Weighted clusters for a Kitaev–Heisenberg-type model on the simplex-decorated martini lattice, K = (1, 1, 1, 1, 1), J = 1

Spins 1/2 with Pauli matrices σ = (X, Y, Z) sit on the infinite martini lattice with every site replaced by a fully connected group of sites, one for each of its bonds. Its 2D cell has twelve sites (A1 to A3, B1 to B6, C1 to C3), and C3(−1,0) is C3 shifted by (−1,0) cells. Each cell's 18 bonds form five symmetry classes:
class 1, K₁ = 1: x-bonds A1–B1, A3–B6; y-bonds A1–B2, A2–B4; z-bonds A2–B3, A3–B5 (making three-site paths)
class 2, K₂ = 1: x-bond B3–B4; y-bond B5–B6; z-bond B1–B2 (making dimers)
class 3, K₃ = 1: x-bond C2–C3; y-bond C1–C2; z-bond C1–C3 (making triangles)
class 4, K₄ = 1: x-bond B2–B5; y-bond B1–B3; z-bond B4–B6 (making dimers)
class 5, K₅ = 1: x-bond A2–C1; y-bond A3–C3(−1,0); z-bond A1–C2(0,−1) (making dimers)
H = Σ K σᵞᵢσᵞⱼ + J Σ σᵢ·σⱼ counts each bond once, with J = 1. Here γ is the bond's own axis. Bound the ground-state energy per site, e.

Bounds are rounded outwards (lower ones down, upper ones up). Gaps and percentages come from the printed numbers.

Let k₁, k₂, k₃, k₄, k₅ be the means of ⟨σᵞσᵞ⟩ over each class and c₁, c₂, c₃, c₄, c₅ those of ⟨σ·σ⟩ over each class. Then e = 0.5 k₁ + 0.25 k₂ + 0.25 k₃ + 0.25 k₄ + 0.25 k₅ + 0.5 c₁ + 0.25 c₂ + 0.25 c₃ + 0.25 c₄ + 0.25 c₅. A symmetry that permutes the bonds' axes permutes X, Y and Z with them, by a rotation that includes time reversal if the permutation is odd. One bond is diagonal in Bell states, with levels −4, 0, 2, 2. Term by term, e ≥ −(3/2) × 4 = −6.0000.

Any state bounds e from above. These repeat a unit along the given cell vectors, perhaps with commuting or disjoint gates on top, so that interval arithmetic can evaluate them on the infinite lattice.
optimized unit | repeated by | e ≤
twelve unentangled spins | (1,0) (0,1) | −1.5 + 10⁻⁶
twelve spins with 18 commuting gates exp(−iθSᶻSᶻ), one a bond, in local axes | (1,0) (0,1) | −2.2046
one 12-site cluster | (1,0) (0,1) | −2.2924
two 12-site clusters joined by four 4-site gates | (1,0) (1,−2) | −2.4411

For Anderson's cluster bound, spread one cell's total couplings, 6 for k₁, 3 for k₂, 3 for k₃, 3 for k₄, 3 for k₅, 6 for c₁, 3 for c₂, 3 for c₃, 3 for c₄ and 3 for c₅, over the matching terms in a cluster, to make an operator W. Averaged over its symmetry copies, ⟨W⟩ = 12e in the ground state, so e ≥ λ/12 for its lowest eigenvalue λ. The weights can be tuned, and other terms added with weights that cancel over equivalent places, since neither changes that average. These are four of 34 clusters tried with tuned weights, each the best trade-off of bound and simplicity in its size range, except IV, picked as a weaker contrast:
I, A1 with its three neighbours and four further sites: A1, C2(0,−1), B1, B2, C1(0,−1), C3(0,−1), B3, B5
II, B1 with its three neighbours and six further sites: B1, B2, A1, B3, B4, A2, B5, C2(0,−1), C3(0,−1), C1(0,−1)
III, a class-1 bond with its three neighbours and six further sites: A1, B1, B2, C2(0,−1), B3, C3(0,−1), C1(0,−1), B4, A2, B5, A3(1,−1)
IV, a class-3 bond with its three neighbours and six further sites: C2, C3, C1, A1(0,1), A3(1,0), B1(0,1), B6(1,0), B3(0,1), B4(1,0), B3(1,0), B4(0,1)

The table has certified lower bounds on e, with the number of free weights in brackets. The gap is from a row's best bound to the best trial state's energy, relative to that energy's magnitude, 2.4411.
cluster | sites | bonds by class | equal weights | tuned weights | added pair terms | gap | seconds
I | 8 | 2+1+3+2+1 | −2.8358 | −2.6471 (2) | −2.6460 (5) | 8.4% | 0.2
II | 10 | 4+2+3+2+1 | −3.0043 | −2.5893 (14) | −2.5777 (79) | 5.6% | 5
III | 11 | 4+2+3+2+2 | −2.8399 | −2.5831 (16) | −2.5723 (90) | 5.4% | 31
IV | 11 | 2+2+3+2+2 | −3.6213 | −3.6066 (2) | −3.6000 (10) | 47% | 2
On III, tuned weights close 64% of the gap from −2.8399 and added pair terms 2.7%. The 10 sites of II beat the 11 of IV by 1.0223.

Number the sites of I from 1 to 8. Each row's terms share its weight evenly.
for | terms | equal weight | mean in a ground state of that W | tuned weight
k₁ | 1–3, 1–4 | 6 | −0.272 | 6
k₂ | 3–4 | 3 | −0.483 | 3
k₃ | 2–5, 2–6 | 2 | −0.090 | 3.18
k₃ | 5–6 | 1 | −0.991 | −0.18
k₄ | 3–7, 4–8 | 3 | −0.757 | 3
k₅ | 1–2 | 3 | −0.875 | 3
c₁ | 1–3, 1–4 | 6 | −0.516 | 6
c₂ | 3–4 | 3 | −1.208 | 3
c₃ | 2–5, 2–6 | 2 | 0.004 | 2.43
c₃ | 5–6 | 1 | −2.982 | 0.57
c₄ | 3–7, 4–8 | 3 | −2.375 | 3
c₅ | 1–2 | 3 | −2.686 | 3
Equal weights let c₃ be −2.982 on 5–6 but 0.004 on the equivalent 2–5. Tuning gives these two terms the weights 0.57 and 1.2, and both means become −0.697 in a mixture of the tuned W's lowest states. With these rounded weights, interval Cholesky factorization proves W ≥ −31.7801, so e ≥ −2.6484. The table's −2.6471 comes from a separate certificate, with the weights tuned to seven decimals.

That optimum still tells apart operators that the lattice makes equivalent. Added terms equalize the set below, the best of up to four tried, using two of the three further free weights.
added terms | mean beforehand | weight
X₂X₅, Y₂Y₆ | −0.163 | 0.722
Z₂Z₆, Z₂Z₅ | −0.195 | −0.886
X₅X₆, Y₅Y₆ | −0.179 | 0.164
The twelve earlier weights are now 6, 3, 3.388, −0.388, 3, 3, 6, 3, 2.391, 0.609, 3, 3. With this rounding, W ≥ −31.7528, so e ≥ −2.6461, a gain of 0.0023. The table's −2.6460 comes from a separate certificate, with all five free weights tuned to seven decimals.

The best lower bound is the table's entry for III with added pair terms, whose certificate isn't printed. So −2.5723 ≤ e ≤ −2.4411, which is 0.9411 to 1.0723 below the unentangled state's −1.5. Diagonalizing 12 sites with periods (1,0) (0,1) gives an uncertified −2.5664.
uncertified mean | optimum of cluster III | best trial state | difference × coefficient in e
k₁ | −0.3269 | −0.2721 | 0.0274
k₂ | −0.3283 | −0.3738 | −0.0114
k₃ | −0.3273 | −0.2266 | 0.0252
k₄ | −0.7362 | −0.7235 | 0.0032
k₅ | −0.7392 | −0.7759 | −0.0092
c₁ | −0.7216 | −0.5398 | 0.0909
c₂ | −0.7164 | −0.9301 | −0.0534
c₃ | −0.7285 | −0.4145 | 0.0785
c₄ | −2.3036 | −2.2666 | 0.0093
c₅ | −2.3121 | −2.4296 | −0.0294
The last column adds up to 0.1311, which differs from cluster III's gap of 0.1312 owing to rounding.

Retuning cluster III, without added terms, at other values of J gives these bounds, beside some of its uncertified means:
J | e ≥ | c₁ | c₂ | c₃ | c₄ | c₅
0.25 | −1.2056 | −0.62 | −0.73 | −0.67 | −2.18 | −2.21
0.5 | −1.6555 | −0.68 | −0.74 | −0.71 | −2.24 | −2.27
0.75 | −2.1166 | −0.70 | −0.75 | −0.72 | −2.27 | −2.30
1.25 | −3.0525 | −0.71 | −0.76 | −0.73 | −2.29 | −2.32
1.5 | −3.5237 | −0.71 | −0.77 | −0.73 | −2.30 | −2.33
2 | −4.4690 | −0.71 | −0.77 | −0.74 | −2.30 | −2.34
Used as a trial state at another J, the original ground state has energy e + (0.5 c₁ + 0.25 c₂ + 0.25 c₃ + 0.25 c₄ + 0.25 c₅)(J − 1), which can't be below that row's bound. Since e ≤ −2.4411, J = 2 gives 0.5 c₁ + 0.25 c₂ + 0.25 c₃ + 0.25 c₄ + 0.25 c₅ ≥ (−4.4690 + 2.4411)/1 ≥ −2.028 and J = 0.25 gives 0.5 c₁ + 0.25 c₂ + 0.25 c₃ + 0.25 c₄ + 0.25 c₅ ≤ (−1.2056 + 2.4411)/(−0.75) ≤ −1.647.